Closed-form bounds for a C₂₄H₁₈ hydrocarbon with four hexagons in the Hubbard model

The molecule is C₂₄H₁₈, with the SMILES C=Cc1cccc(C=Cc2cccc3ccc4ccccc4c23)c1. Its 24 carbons, numbered in that order, have one π orbital each, and the 27 bonds are 1–2–…–23, 3–24, 7–24, 10–23, 14–23 and 17–22. The Hamiltonian is H = −t Σ hᵢⱼ + U Σ nᵢ↑nᵢ↓, where hᵢⱼ = Σσ (c†ᵢσ cⱼσ + h.c.) hops along a bond. Here t = 1 and U = 12, so energies are in units of t.

We bracket E₀, the lowest energy of this finite lattice model with 24 π electrons, from the bond graph and its spectrum. Working figures are rounded, while bounds come from interval arithmetic.

Bounds are rounded outwards (lower ones down, upper ones up), and working figures to the nearest. Gaps and percentages come from the printed bounds, and a percentage after “at least” is rounded down.

The graph is bipartite, with the 12 atoms 1, 3, 5, 7, 9, 11, 13, 15, 17, 19, 21 and 23 on one sublattice and 12 on the other, so by Lieb's theorem the ground state has spin 0. Its adjacency matrix A has no zero eigenvalues, and the eigenvalues are ±x, where y = x² solves y¹² − 27y¹¹ + 314y¹⁰ − … + 100 = 0. So x = 2.4746, 2.2291, 2.0069, 1.7070, 1.5245, 1.3430, 1.2631, 1.1529, 0.9158, 0.6820, 0.6441 and 0.4412. Dropping the repulsion gives E₀ ≥ −2Σx ≥ −32.769.

Langer and Mattis's bound splits H − 72 by spin, into two copies of Tσ + 3Σsᵢ(nᵢσ − ½), where Tσ is one spin's hopping and sᵢ = 2nᵢ,−σ − 1 = ±1 is conserved. With s the diagonal matrix of those signs, each is at least −½tr√(A² + 9 − 3(As + sA)). Changing sign on one sublattice reverses only the last term, so by concavity it can be dropped:
E₀ ≥ 72 − tr√(A² + 9) ≈ 72 − 2(3.8889 + 3.7375 + 3.6094 + 3.4516 + 3.3651 + 3.2869 + 3.2551 + 3.2139 + 3.1367 + 3.0765 + 3.0684 + 3.0323) = −8.2446, and the certified bound is E₀ ≥ −8.245.

Counting closed walks avoids the eigenvalues. From tr A² = 54, Jensen's inequality gives E₀ ≥ 72 − 24√(9/4 + 9) ≥ −8.499. The graph has 27 bonds, 37 two-bond paths, 51 three-bond paths, seven three-armed stars and four 6-cycles, so tr A⁴ = 2×27 + 4×37 = 202 and tr A⁶ = 2×27 + 12×37 + 6×51 + 12×7 + 12×4 = 936. The Gauss rule with these moments of y = x² has nodes at the roots of 483y² − 2889y + 2435, 1.0151 and 4.9662, with weights 16.4991 and 7.5009. It can only overestimate √(y + 9), whose fourth derivative is negative, so E₀ ≥ −8.247, which recovers 99% of the 0.254 that Jensen lost.

For upper bounds, let the two spins fill the negative levels of −A with opposite staggered potentials ±Δ. At Δ = 5.8, with ω = √(x² + Δ²), each eigenvalue ±x contributes −x²/ω to the hopping energy and Δ/ω to the total staggered moment.

x | eigenvalues | ω | x²/ω | Δ/ω
2.4746 | 2 | 6.3058 | 0.9711 | 0.9198
2.2291 | 2 | 6.2136 | 0.7997 | 0.9334
2.0069 | 2 | 6.1374 | 0.6562 | 0.9450
1.7070 | 2 | 6.0460 | 0.4819 | 0.9593
1.5245 | 2 | 5.9970 | 0.3875 | 0.9672
1.3430 | 2 | 5.9535 | 0.3030 | 0.9742
1.2631 | 2 | 5.9359 | 0.2688 | 0.9771
1.1529 | 2 | 5.9135 | 0.2248 | 0.9808
0.9158 | 2 | 5.8719 | 0.1428 | 0.9878
0.6820 | 2 | 5.8400 | 0.0796 | 0.9932
0.6441 | 2 | 5.8357 | 0.0711 | 0.9939
0.4412 | 2 | 5.8168 | 0.0335 | 0.9971

The hopping energy is −8.8400, and the moment per atom is m = 0.96907. Each atom's double occupancy is (1 − mᵢ²)/4, and uneven moments only lower the total, so this spin-density wave's repulsion is at most 72(1 − m²) ≈ 4.3850, and E₀ ≤ −4.454. A self-consistent unrestricted determinant reaches −4.457, with |n↑ − n↓| = 0.99 (1), 0.97 (2, 4, 5, 6, 8, 9, 11, 12, 13, 15, 16, 18, 19, 20, 21, 24) and 0.96 (3, 7, 10, 14, 17, 22, 23) on the atoms in brackets.

A product of singlets puts the six-electron ground state on the hexagons {3, 4, 5, 6, 7, 24}, {10, 11, 12, 13, 14, 23} and {17, 18, 19, 20, 21, 22} (at most −1.3998 each) and the two-electron one on 1–2, 8–9 and 15–16 (6 − √40 = −0.3246 each). The other six bonds average to zero, so E₀ ≤ −5.173.

With the product of singlets, −8.245 ≤ E₀ ≤ −5.173, a gap of 59% of that state's binding energy from separate atoms. A matrix-product state of bond dimension 200 reaches −5.906, so at least 23% of that gap is on the upper side. Redoing the closed-form constructions at other U, with Δ retuned (to 0, the free determinant, for U ≤ 2), gives:

U | E₀ ≥ | ≤ spin-density wave | ≤ product of singlets | gap to the best of these
0.5 | −29.945 | −29.768 | −27.122 | 0.59%
1 | −27.460 | −26.768 | −24.487 | 2.6%
2 | −23.360 | −20.768 | −19.936 | 12%
4 | −17.634 | −12.429 | −13.491 | 31%
8 | −11.399 | −6.599 | −7.560 | 51%
16 | −6.404 | −3.355 | −3.919 | 63%